How a potential on C1 polarizes the rest of cyclopentadienone

Cyclopentadienone, C₅H₄O, is the planar ring C(O)–CH–CH–CH–CH, numbered 1 to 5 in that order, with O6 on C1. The ring atoms lie on a circle in the yz plane, with z pointing from its centre to C1 and numbers increasing from +z towards +y, and outside bonds are radial. Its bonds, and their symmetric copies, are C1–C2 = 1.51, C2–C3 = 1.35, C3–C4 = 1.49, C1–O6 = 1.21 and C–H = 1.09 Å. Ĥ is the Coulomb Hamiltonian of 6 π electrons (36 more are frozen) in 6 orbitals: π₁² π₂² π₃² of Hartree–Fock (RHF) in cc-pVDZ, and the 3 virtual π combinations closest to the STO-3G space. Its rounded integrals define a finite-basis problem, not the continuum one. Energies are in Eh, with totals counted from E(RHF) = −266.500 Eh. The Fock levels are π₁ −0.562 (37% on O6), π₂ −0.447 (28% on O6), π₃ −0.338 (33% each on C2 and C5), π₄ 0.112 (20% each on C1 and O6), π₅ 0.342 (33% each on C3 and C4) and π₆ 0.367 (43% on C1). Percentages are uncertified weights of orbitals on atoms and, below, of vectors in excitations i → a of the RHF determinant (only the largest are listed).

ψ is the lowest of 95 ¹A₁ states (in C₂v), with energy E₀. Let O_b be the number of π electrons on atom b, in Löwdin-orthogonalized projections of the valence STO-3G functions. Adding −εO_a to Ĥ, where a is C1, changes ⟨O_b⟩ by εR_b to first order. Bound R_b, first when b is O6. Bounds are rounded outwards. Widths are taken from the printed bounds; other table entries, intermediate steps and diagnostics use unrounded values.

As an exception, the self-response's ratio to the uncoupled one comes from the printed numbers. Its range is rounded outwards.

R_b = 2⟨f|K⁻¹|g⟩, where K = Ĥ − E₀, and f and g are the parts of O_aψ and O_bψ orthogonal to ψ. An untimed diagonalization, then verified, supplies ψ and the gap in K ⪰ Δ for each symmetry in which f has a part:
symmetry | states | lowest state | Δ | f consists of | ‖f‖ | ‖g‖ | ⟨f, g⟩
¹A₁ | 94 | 28% π₃² → π₄² | 0.318 | 62% π₁ → π₆ and 22% π₁ → π₄ | 0.5819 | 0.5526 | −0.2748

For any x and y, with residuals r = f − Kx and s = g − Ky, J = ⟨f, y⟩ + ⟨x, s⟩ is off by ⟨r|K⁻¹|s⟩. As ‖2K⁻¹ − 1/Δ‖ ≤ 1/Δ, R_b lies in 2J + (⟨r, s⟩ ± ‖r‖‖s‖)/Δ (Barnsley–Robinson). With x = y = 0 this is (−0.2748 ± 0.5819×0.5526)/0.318 ≈ [−1.88, 0.15]. Taking x = f/ω, with f's mean excitation energy ω = 0.625, and y likewise, gives −0.9494 + (−0.01354 ± 0.1164×0.1395)/0.318 ≈ [−1.05, −0.94]. Later rows make J stationary in larger spaces: the span of O_cψ over all atoms c, or excitations of the determinant. Widths are relative to the uncertified R_b = −0.992.
x and y | dimension | ms | 2J | centre shift | ± | R_b | relative width | R_a
x = y = 0 | 0 | 0.6 | 0 | −0.864 | 1.011 | [−1.88, 0.15] | 205% | [0.00, 2.13]
x ∝ f, y ∝ g | 1 | 0.6 | −0.949 | −0.043 | 0.051 | [−1.05, −0.94] | 11% | [1.083, 1.170]
span of all O_cψ | 3 | 1 | −0.9674 | −0.0289 | 0.0338 | [−1.031, −0.962] | 7.0% | [1.100, 1.162]
singles | 5 | 0.7 | −0.772 | −0.355 | 0.42 | [−1.55, −0.70] | 86% | [0.88, 1.71]
up to doubles | 30 | 0.7 | −0.837 | −0.292 | 0.321 | [−1.46, −0.80] | 67% | [0.96, 1.61]
up to triples | 63 | 1 | −0.9785 | −0.0351 | 0.0382 | [−1.052, −0.975] | 7.8% | [1.116, 1.187]
up to quadruples | 88 | 0.9 | −0.9879 | −0.0129 | 0.0131 | [−1.014, −0.987] | 2.7% | [1.125, 1.152]
up to quintuples | 93 | 1 | −0.99172 | −0.0007 | 0.0007 | [−0.9932, −0.9917] | 0.15% | [1.1291, 1.1304]

The 3 vectors made from the correlated ψ give an interval 9.6 times narrower than the 30 excitations of the determinant.

For all atoms, beside the uncertified sum over uncoupled RHF orbitals:
b | bonds from C1 | ⟨f, g⟩ | uncoupled | x ∝ f, y ∝ g | span of all O_cψ | up to quintuples | first of all the trial spaces to fix the sign
C1 | 0 | 0.3386 | 1.142 | [1.083, 1.170] | [1.100, 1.162] | [1.1291, 1.1304] | x ∝ f, y ∝ g
C2, C5 | 1 | −0.0318 | −0.025 | [−0.100, −0.056] | [−0.090, −0.066] | [−0.07744, −0.07719] | x ∝ f, y ∝ g
O6 | 1 | −0.2748 | −1.062 | [−1.05, −0.94] | [−1.031, −0.962] | [−0.9932, −0.9917] | x ∝ f, y ∝ g
C3, C4 | 2 | −0.0001 | −0.015 | [−0.013, 0.028] | [−0.002, 0.023] | [0.00850, 0.00883] | up to quintuples

The signs provably alternate with the number of bonds. The uncoupled estimate has the wrong sign at C3. By the best bounds on R_a, the self-response is 0.98 to 0.99 times the uncoupled one.